Free energy of the Ising antiferromagnet in a field on the prismatic pentagonal lattice with two types of bond

The infinite prismatic pentagonal lattice has sites A, B and C in each cell (x,y). With a bare letter meaning cell 0, the bonds of type 1 are the translates of A–B, A–B(−1,0), A–C(0,−1) and B–C; those of type 2 are the translates of C–C(1,0). Each site has a spin + or −, and δᵢⱼ is 1 for equal spins and 0 otherwise, while uᵢ is 1 for + and 0 for −. The Boltzmann weight has a factor (1/2)^δᵢⱼ for each bond of type 1, (2/3)^δᵢⱼ for each bond of type 2 and (5/2)^uᵢ for each site. Up to a shift of the energy's zero, that is H = −ΣJσᵢσⱼ − hΣσᵢ with βJ₁ = −0.347, βJ₂ = −0.203 and βh = 0.458. Z sums these weights on a box of N sites with free boundaries. Bound p = lim (ln Z)/N, which is −βf per site.

Bounds are rounded outwards (lower ones down, upper ones up). Gaps and percentages come from the printed numbers.

Give the states +, − independent probabilities (8/13, 5/13) on A and B; (11/18, 7/18) on C. By Gibbs–Bogoliubov, p is at least any state's entropy plus its mean log weight, here 0.6669 + 0.7015 ln(1/2) + 0.1749 ln(2/3) + 0.6140 ln(5/2), so p ≥ 0.6723.

Order the sites by y, then x, then letter, and write the weight as a product of one factor W per site, which depends on that site and on a few earlier ones, its shield. Summing over the last site turns its W into a number R(shield), and so on backwards, so each site multiplies Z by between min R and max R. Moving a positive factor from some sites in one W to their translates in another leaves p unchanged, and can make R more even. Each site is numbered 0, and its shield 1, 2, … is the first k of its list, but always includes those before the semicolon, with which it interacts.
A: B(−1,0), C(0,−1); C(1,−1), C(−1,0), C(2,−1), C(3,−1), C(−2,0), C(4,−1), C(5,−1), C(−3,0)
B: A; C(1,−1), C(−1,0), C(2,−1), C(3,−1), C(−2,0), C(4,−1), C(5,−1), C(−3,0), C(6,−1)
C: B, C(−1,0); C(2,−1), C(1,−1), C(3,−1), C(−2,0), C(4,−1), C(−3,0), C(5,−1), C(−4,0)

With nothing moved, only the sites that interact with site 0 matter.
A: W = (1/2)^(δ₀₁ + δ₀₂) · (5/2)^u₀, so R(++) = 5/8 + 1 = 13/8, R(+−) = R(−+) = 5/4 + 1/2 = 7/4, R(−−) = 5/2 + 1/4 = 11/4.
B: W = (1/2)^δ₀₁ · (5/2)^u₀, so R(+) = 5/4 + 1 = 9/4, R(−) = 5/2 + 1/2 = 3.
C: W = (1/2)^δ₀₁ · (2/3)^δ₀₂ · (5/2)^u₀, so R(++) = 5/6 + 1 = 11/6, R(+−) = 5/4 + 2/3 = 23/12, R(−+) = 5/3 + 1/2 = 13/6, R(−−) = 5/2 + 1/3 = 17/6.
Hence 13/8 × 9/4 × 11/6 ≤ e^(3p) ≤ 11/4 × 3 × 17/6, and 0.634 ≤ p ≤ 1.051.

At k = 1, move factors from 1 of A to 0 of B; 2 of A to 0 of C; 1 of B to 0 of A; 1 of C to 0 of B and 2 of C to 0 of C.
A: W = (1/2)^(δ₀₁ + δ₀₂) · (5/2)^u₀ · (5/4)^(u₁ + u₂) · (11/13)^u₀, so R(++) = 0.826 + 1.563 = 2.389, R(+−) = R(−+) = 1.322 + 0.625 = 1.947, R(−−) = 2.115 + 0.250 = 2.365.
B: W = (1/2)^δ₀₁ · (5/2)^u₀ · (4/5)^u₀ · (13/11)^u₁ · (5/6)^u₀, and R = 65/66 + 13/11 = 13/6 always.
C: W = (1/2)^δ₀₁ · (2/3)^δ₀₂ · (5/2)^u₀ · (4/5)^u₀ · (6/5)^u₁ · (9/10)^(u₀ − u₂), so R(++) = R(−−) = 4/5 + 4/3 = 32/15, R(+−) = 27/25 + 4/5 = 47/25, R(−+) = 4/3 + 5/9 = 17/9.
Hence, rounding outwards, 1.947 × 13/6 × 47/25 ≤ e^(3p) ≤ 2.389 × 13/6 × 32/15, and 0.690 ≤ p ≤ 0.801.

At k = 2, move factors from 1,2 of A to 0,2 of B; 1 of A to 0 of B; 2 of A to 0 of C; 1 of B to 0 of A; 2 of B to 0 of C; 1 of C to 0 of B and 2 of C to 0 of C.
A: W = (1/2)^(δ₀₁ + δ₀₂) · (5/2)^u₀ · (9/11)^δ₁₂ · (41/33)^(u₁ + u₂) · (17/20)^u₀, so R(++) = 0.671 + 1.263 = 1.934, R(+−) = R(−+) = 1.320 + 0.621 = 1.941, R(−−) = 1.7386 + 0.2045 ≈ 1.943.
B: W = (1/2)^δ₀₁ · (5/2)^u₀ · (11/9)^δ₀₂ · (33/41)^u₀ · (20/17)^u₁ · (22/23)^u₂ · (23/28)^u₀, so R(++) = 1.137 + 1.125 = 2.262, R(+−) = 0.972 + 1.438 = 2.410, R(−+) = 1.9323 + 0.4783 ≈ 2.411, R(−−) = 1.653 + 0.611 = 2.264.
C: W = (1/2)^δ₀₁ · (2/3)^δ₀₂ · (5/2)^u₀ · (33/41)^u₀ · (23/22)^u₀ · (28/23)^u₁ · (17/19)^(u₀ − u₂), so R(++) = 0.8537 + 1.3606 ≈ 2.214, R(+−) = 1.1457 + 0.8116 ≈ 1.957, R(−+) = 1.402 + 0.559 = 1.961, R(−−) = 1.8822 + 0.3333 ≈ 2.216.
Hence, rounding outwards, 1.933 × 2.261 × 1.957 ≤ e^(3p) ≤ 1.944 × 2.411 × 2.216, and 0.715 ≤ p ≤ 0.781.

Next, arbitrary moved factors are optimized for each side separately, the lower one by a local search. The upper bound is then the Markov entropy decomposition, which replaces the entropy per site by that of a site given its shield. Gaps are relative to Δ = p − 0.6216, the gain over uniformly random states, which is 0.126 at the midpoint of the best bounds.
k | shield states | p ≥ | p ≤ | gap/Δ | time
1 | 10 | 0.715 | 0.800 | 67% | 0.1 s
2 | 12 | 0.726 | 0.776 | 40% | 0.2 s
3 | 24 | 0.741 | 0.755 | 11% | 0.2 s
4 | 48 | 0.7473 | 0.7486 | 1.0% | 0.2 s
6 | 192 | 0.747908 | 0.747993 | 0.067% | 0.3 s
8 | 768 | 0.747943 | 0.747958 | 0.012% | 2 s
10 | 3,072 | 0.7479498 | 0.7479516 | 0.0014% | 55 s

Adding C(−1,0) for A, C(2,−1) for B and C(1,−1) for C at k = 4 divides the gap by 11, while adding C(1,−1) for B at k = 2 removes 41% of it. The Bethe approximation, 0.7491, lies 0.91% of Δ above the best upper bound. At k = 6, the upper bound is 1.051 with nothing moved, 0.7991 with one-site factors, 0.748628 with pairs, 0.748011 with triples, 0.747994 with four-site factors and 0.747993 with all.

The local distribution that attains the k = 10 upper bound has, uncertified, ⟨δᵢⱼ⟩ = 0.371 on type 1, ⟨δᵢⱼ⟩ = 0.434 on type 2 and ⟨uᵢ⟩ = 0.593, against 0.526, 0.525 and 0.614 in the product state. With the weight (5/2)^(uᵢ) changed to w^(uᵢ), the bounds on p are these.
w | product state ≥ | k = 6 ≥ | k = 6 ≤
4/3 | 0.312 | 0.39521 | 0.39534
5/3 | 0.434 | 0.51580 | 0.51593
2 | 0.539 | 0.61809 | 0.61821
5/2 | 0.672 | 0.747908 | 0.747993
3 | 0.785 | 0.857759 | 0.857830
4 | 0.972 | 1.038070 | 1.038120
6 | 1.251 | 1.306845 | 1.306870